Proving the ground-state spin of the complete graph on 5 sites as a site energy varies

The five sites have one orbital each, and the 10 bonds are 1–2–3–4–5, 1–3, 1–4, 1–5, 2–4, 2–5 and 3–5. The Hamiltonian is H = −t Σ hᵢⱼ + U Σ nᵢ↑nᵢ↓, where hᵢⱼ = Σσ (c†ᵢσ cⱼσ + h.c.) hops along a bond. Here t = −1 and U = 4, so energies are in units of |t|.

Let H(λ) be this Hamiltonian with the energy of sites 1 and 2 lowered by λ. E(S) is the finite model's lowest energy with six electrons and total spin S. Which spin is lowest at each point of 0 ≤ λ ≤ 1.5?

Lower bounds are rounded down (after a tiny safety margin that can shift even round values), intervals where the spin is proved are rounded inwards, and those that contain a crossing outwards. Percentages come from the printed intervals.

Values on a grid prove nothing in between, but each E is a minimum of functions linear in λ, and so is concave. It therefore lies above the chord through any two lower bounds, between their points, and below the straight line ⟨H(λ)⟩ of any one trial state, whose slope is that state's occupation of the shifted sites, with a minus sign. The lower bounds below come from verified Cholesky factorizations (the numbers of multiplets are 50 for S = 0 and 45 for S = 1; 0.08 s in all), and the lines from the lowest state at each point, rounded upwards.

λ | E(0) ≥ | line above E(0) | E(1) ≥ | line above E(1) | other spins ≥
0 | −0.3997 | −0.3996 − 2.508λ | −0.2419 | −0.2418 − 2.4155λ | 2.9999
0.5 | −1.8095 | −0.385 − 2.8489λ | −1.7422 | −0.2257 − 3.0326λ | 1.4999
0.86 | −2.8427 | −0.3563 − 2.891λ | −2.8422 | −0.1945 − 3.0786λ | 0.4199
0.9 | −2.9584 | −0.3521 − 2.8958λ | −2.9655 | −0.19 − 3.0837λ | 0.2999
1.5 | −4.7175 | −0.265 − 2.9682λ | −4.8387 | −0.0983 − 3.1601λ | −1.5001

The lines above E(1) from λ = 0.9 and 1.5 meet at λ ≈ 1.20026, at a height of −3.8912. The nearest rival chord, under E(0), is at −3.8387 there and clears both ends too, so S = 1 on that whole interval. Between λ = 0.5 and 0.86, the chord under E(1) minus the line −0.385 − 2.8489λ above E(0) goes from 0.06725 to −0.007146, which gives S = 0 from 0.5 up to 0.825. The points were chosen one at a time, each near the middle of a long stretch that was still open. Using every interval's chords and the lines from its two ends, they decide this much:

point added | proved | share of the range left open
0 and 1.5 | S = 0 on (0, 0.28); S = 1 on (1.08, 1.5) | 53%
0.5 | S = 0 on (0, 0.77); S = 1 on (1.03, 1.5) | 17%
0.9 | S = 0 on (0, 0.855); S = 1 on (0.868, 1.5) | 0.87%
0.86 | S = 0 on (0, 0.8618); S = 1 on (0.8633, 1.5) | 0.10%

The singlet and the triplet cross somewhere in 0.8618 ≤ λ ≤ 0.8633. At λ = 0.86 their lines' slopes are −2.891 and −3.0786, so raising λ favours the triplet.